Keeping one direction of a positive remainder for a Hulthén potential with exponential terms

(a) A particle in three dimensions has H = −∇² + V with V = −6/(e^r − 1) + e^(−r) (ħ²/2m = 1). E₀ is its lowest energy. Compare V with a solvable potential, then improve that bound by the Cauchy–Schwarz inequality.
(b) As in (a), with V = −10/(e^r − 1) + e^(−r).
(c) As in (a), with V = −16/(e^r − 1) + e^(−r).

Bounds are rounded outwards (lower ones down, upper ones up). Percentages come from the rounded numbers as printed.

(a) The ground state has no node, so work among s states. On u = rψ, with u(0) = 0, H acts as −u″ + Vu. Put z = 1 − e^(−r) ∈ (0, 1), so that z′ = 1 − z and V = −6/z + 7 − z.

With the Hulthén potential V₀ = −6/z, H₀ has levels eₙ = −(6 + (n + 1)²)²/(2n + 2)² while (n + 1)² < 6, and a continuum from −6. It has φ = z e^(−5r/2) at energy e₀ = −49/4 and a gap Δ = 6 above it. The remainder P = V − V₀ − 6 is nonnegative,
  V − V₀ − 6 = 1 − z ≥ 0
and dropping it gives E₀ ≥ −49/4 + 6 = −25/4.

Keep instead P ≥ |Pφ⟩⟨Pφ|/⟨P⟩ and H₀ ≥ e₀ + Δ(1 − |φ⟩⟨φ|). Their sum exceeds e₀ by at least the lower eigenvalue δ of a 2 × 2 matrix on the span of φ and Pφ, with trace Δ + ⟨P²⟩/⟨P⟩ and determinant Δ⟨P⟩. Averaging over the normalized φ², ⟨zⁿ⁺¹⟩/⟨zⁿ⟩ = (n + 3)/(n + 8), so ⟨z⟩ = 3/8 and ⟨z²⟩ = 1/6. Then
  ⟨P⟩ = ⟨1 − z⟩ = 1 − 3/8 = 5/8
  ⟨P²⟩ = ⟨1 − 2z + z²⟩ = 1 − 3/4 + 1/6 = 5/12
  trace = 6 + (5/12)/(5/8) = 20/3 and determinant = 15/4
so E₀ ≥ −25/4 + δ = −25/4 + 10/3 − √((10/3)² − 15/4) = −35/12 − √265/6 > −5.62981. From above, φ itself gives E₀ ≤ −25/4 + 5/8 = −45/8 = −5.625.

Take u = (1 − z/10)φ with φ = z e^(−12r/5), so that u′/φ = 1/z − 18/5 + 11z/25. Averaging over the normalized φ², ⟨zⁿ⁺¹⟩/⟨zⁿ⟩ = 5(n + 3)/(5n + 39), so ⟨1/z²⟩ = 493/25, ⟨1/z⟩ = 17/5, ⟨z⟩ = 5/13, ⟨z²⟩ = 25/143 and ⟨z³⟩ = 625/7007. Then
  norm = ⟨1 − z/5 + z²/100⟩ = 1 − 1/13 + 1/572 = 529/572
  kinetic = ⟨1/z² − 36/(5z) + 346/25 − 396z/125 + 121z²/625⟩ = 493/25 − 612/25 + 346/25 − 396/325 + 11/325 = 2566/325
  potential = ⟨−6/z + 41/5 − 123z/50 + 27z²/100 − z³/100⟩ = −102/5 + 41/5 − 123/130 + 27/572 − 25/28028 = −41723/3185
and E₀ ≤ (2566/325 − 41723/3185)/(529/572) < −5.62750.

So −5.62981 ≤ E₀ ≤ −5.62750, a gap of 0.041% of the binding energy. Numerically (uncertified) E₀ ≈ −5.627680. On the same scale the lower bounds −6.25000 and −5.62981 miss it by 11% and 0.038%, and the upper bounds −5.62500 and −5.62750 by 0.048% and 0.0032%. The projection recovers 99.7% of what dropping P lost.

(b) Put z = 1 − e^(−r) ∈ (0, 1), so that z′ = 1 − z and V = −10/z + 11 − z.

With the Hulthén potential V₀ = −10/z, H₀ has levels eₙ = −(10 + (n + 1)²)²/(2n + 2)² while (n + 1)² < 10, and a continuum from −10. It has φ = z e^(−9r/2) at energy e₀ = −121/4 and a gap Δ = 18 above it. The remainder P = V − V₀ − 10 is nonnegative,
  V − V₀ − 10 = 1 − z ≥ 0
and dropping it gives E₀ ≥ −121/4 + 10 = −81/4.

Averaging over the normalized φ², ⟨zⁿ⁺¹⟩/⟨zⁿ⟩ = (n + 3)/(n + 12), so ⟨z⟩ = 1/4 and ⟨z²⟩ = 1/13. Then
  ⟨P⟩ = ⟨1 − z⟩ = 1 − 1/4 = 3/4
  ⟨P²⟩ = ⟨1 − 2z + z²⟩ = 1 − 1/2 + 1/13 = 15/26
  trace = 18 + (15/26)/(3/4) = 244/13 and determinant = 27/2
so E₀ ≥ −81/4 + δ = −81/4 + 122/13 − √((122/13)² − 27/2) > −19.50084. From above, φ itself gives E₀ ≤ −81/4 + 3/4 = −39/2 = −19.5.

So −19.50084 ≤ E₀ ≤ −19.50000, a gap of 0.0043% of the binding energy. Numerically (uncertified) E₀ ≈ −19.500539. On the same scale the lower bounds −20.25000 and −19.50084 miss it by 3.8% and 0.0015%, and the upper by 0.0028%. The projection recovers 99.96% of what dropping P lost.

(c) Put z = 1 − e^(−r) ∈ (0, 1), so that z′ = 1 − z and V = −16/z + 17 − z.

With the Hulthén potential V₀ = −16/z, H₀ has levels eₙ = −(16 + (n + 1)²)²/(2n + 2)² while (n + 1)² < 16, and a continuum from −16. It has φ = z e^(−15r/2) at energy e₀ = −289/4 and a gap Δ = 189/4 above it. The remainder P = V − V₀ − 16 is nonnegative,
  V − V₀ − 16 = 1 − z ≥ 0
and dropping it gives E₀ ≥ −289/4 + 16 = −225/4.

Averaging over the normalized φ², ⟨zⁿ⁺¹⟩/⟨zⁿ⟩ = (n + 3)/(n + 18), so ⟨z⟩ = 1/6 and ⟨z²⟩ = 2/57. Then
  ⟨P⟩ = ⟨1 − z⟩ = 1 − 1/6 = 5/6
  ⟨P²⟩ = ⟨1 − 2z + z²⟩ = 1 − 1/3 + 2/57 = 40/57
  trace = 189/4 + (40/57)/(5/6) = 3655/76 and determinant = 315/8
so E₀ ≥ −225/4 + δ = −225/4 + 3655/152 − √((3655/152)² − 315/8) > −55.416825. From above, φ itself gives E₀ ≤ −225/4 + 5/6 = −665/12 < −55.416666.

So −55.416825 ≤ E₀ ≤ −55.416666, a gap of 0.00029% of the binding energy. Numerically (uncertified) E₀ ≈ −55.4167753. On the same scale the lower bounds −56.250000 and −55.416825 miss it by 1.5% and under 0.0001%, and the upper by 0.00020%. The projection recovers 99.99% of what dropping P lost.